The transverse-field Ising model on a 10-site fragment of the triangular lattice, at Γ = 1

With Pauli matrices on 10 sites, H = C − Γ Σ Xᵢ and C = Σ J ZᵢZⱼ over 17 bonds:
J = 2 on 4–6, 4–7, 8–9, 8–10
J = 1 on 1–3, 2–5, 9–10
J = −1 on 1–2, 1–4, 2–4, 3–4, 3–6, 4–5, 5–7, 6–7, 6–8, 7–8
Bound the lowest energy E₀.

Bounds are rounded outwards (lower ones down, upper ones up), and the values g(b) are rounded down before they are summed. Errors come from the printed bounds.

C is least, −15, in 2 configurations, such as {3,5,6,7,8} down, which frustrates 3–4, 4–5, 9–10. So −15 − 10×1 = −25 ≤ E₀ ≤ −15. Give each site half of its bonds' energy, of size at most ½Σ|J|. Xᵢ anticommutes with that, so E₀ ≥ −6×√(1² + 1.5²) − 2×√(1² + 2.5²) − √(1² + 3²) − √(1² + 4²) ≥ −23.488. That ignores frustration. Sharing out only 0.45C, and bounding the rest by C's minimum, E₀ ≥ −0.55×15 − 6×√(1² + 0.675²) − 2×√(1² + 1.125²) − √(1² + 1.35²) − √(1² + 1.8²) ≥ −22.239.

No off-diagonal element is positive, so E₀ ≥ min Hψ/ψ over configurations, for any ψ > 0 (Barta). Take ψ = r^(C/2) with r = 0.733. If flipping site i raises C by 2bᵢ, then Hψ/ψ = Σ g(bᵢ) with g(b) = −b/2 − 0.733ᵇ, which is at least −4.084 at b = 8, −3.156 at 6, −2.712 at 5, −2.289 at 4, −1.894 at 3, −1.538 at 2, −1.233 at 1, −1 at 0, −0.865 at −1, −0.862 at −2, −1.04 at −3, −1.465 at −4, −2.226 at −5, −3.448 at −6, −8 at −8. The worst configuration at each value of C:
C | configurations | down spins of the worst | Hψ/ψ
−15 | 2 | {3,5,6,7,8} | g(6) + 2g(5) + g(4) + 2g(3) + 4g(1) ≥ −19.589
−13 | 8 | {3,6,7,8} | 2g(6) + g(5) + 2g(3) + 4g(1) + g(−1) ≥ −18.609
−11 | 18 | {6,7,8} | g(8) + g(6) + 2g(3) + 4g(1) + 2g(−1) ≥ −17.69
−9 | 36 | {1,3,5,6,7,8} | g(6) + 2g(5) + g(2) + 4g(1) + g(−1) + g(−3) ≥ −16.955
−7 | 60 | {1,2,4} | 2g(5) + g(4) + 2g(3) + 2g(1) + g(−2) + 2g(−3) ≥ −16.909
−5 | 108 | {1,2,3,4} | g(6) + g(5) + 2g(3) + 2g(1) + g(−1) + g(−2) + 2g(−3) ≥ −15.929
−3 | 162 | {3,5,6,7} | g(4) + 4g(3) + 2g(1) + 2g(−3) + g(−6) ≥ −17.859
−1 | 140 | {3,6,7} | g(6) + 2g(3) + 3g(1) + g(−1) + 2g(−3) + g(−6) ≥ −17.036
1 | 116 | {6,7} | g(8) + 4g(1) + 2g(−1) + 2g(−3) + g(−6) ≥ −16.274
3 | 144 | {1,3,5,6,7} | 2g(3) + g(2) + 2g(1) + g(−1) + 3g(−3) + g(−6) ≥ −15.225
5 | 102 | {4,6,7,8} | g(6) + 2g(1) + 4g(−1) + 2g(−3) + g(−8) ≥ −19.162
7 | 44 | {1,2,3,5,9} | g(3) + g(2) + 5g(−1) + 2g(−3) + g(−8) ≥ −17.837
9 | 44 | {1,2,3,5,8} | g(2) + 2g(1) + 2g(−1) + 4g(−3) + g(−8) ≥ −17.894
11 | 28 | {4,6,7,9} | g(3) + 3g(−1) + g(−2) + 4g(−3) + g(−8) ≥ −17.511
13 | 6 | {1,2,3,5} | 4g(−1) + g(−2) + 4g(−3) + g(−8) ≥ −16.482
15 | 4 | {1,4,6,7} | g(1) + g(−1) + 6g(−3) + 2g(−6) ≥ −15.234
17 | 2 | {4,6,7} | 2g(−1) + 6g(−3) + g(−6) + g(−8) ≥ −19.418
So Barta's bound is E₀ ≥ −19.589.

The eigenvector certifies −17.46633 ≤ E₀ ≤ −17.46632. It has mean X ≈ 0.46, and weight ≈ 0.45 on the 2 minima of C. Optimized Barta and Rayleigh bounds, with sizes counted after symmetry, and errors from that upper end relative to the 2.46632 that it gains below −15:
  log ψ ∝ C (1 parameter): −19.578 (86%) and −16.924 (22%)
  a weight per bond (10 parameters): −17.913 (18%) and −17.206 (11%)
  + ZᵢZⱼ at distance 2 (18 parameters): −17.711 (9.9%) and −17.386 (3.3%)
  + all ZᵢZⱼ (22 parameters): −17.666 (8.1%) and −17.410 (2.3%)
  + any function of each bᵢ (36 parameters, 0.3 s): −17.527 (2.5%) and −17.452 (0.58%)
Minimizing ⟨H⟩ subject only to ⟨O†O⟩ ≥ 0 needs no enumeration. It gives −17.839 (15%; 72 moments) with O spanned by 1 and single Paulis, −17.826 (15%; 173 moments) with bond ZZ too and −17.479 (0.51%; 1085 moments, 0.9 s) with all bond strings.

The two simple lower bounds at other fields, each retuned, with wC shared out among the sites and the rest bounded by C's minimum:
Γ | w | anticommutation ≥ | r | Barta ≥ | E₀ ≤
0.25 | 0.1 | −16.82 | 0.593 | −15.78 | −15.16
3 | 1 | −37.18 | 0.863 | −34.99 | −32.41
10 | 1 | −102.50 | 0.9523 | −101.72 | −100.71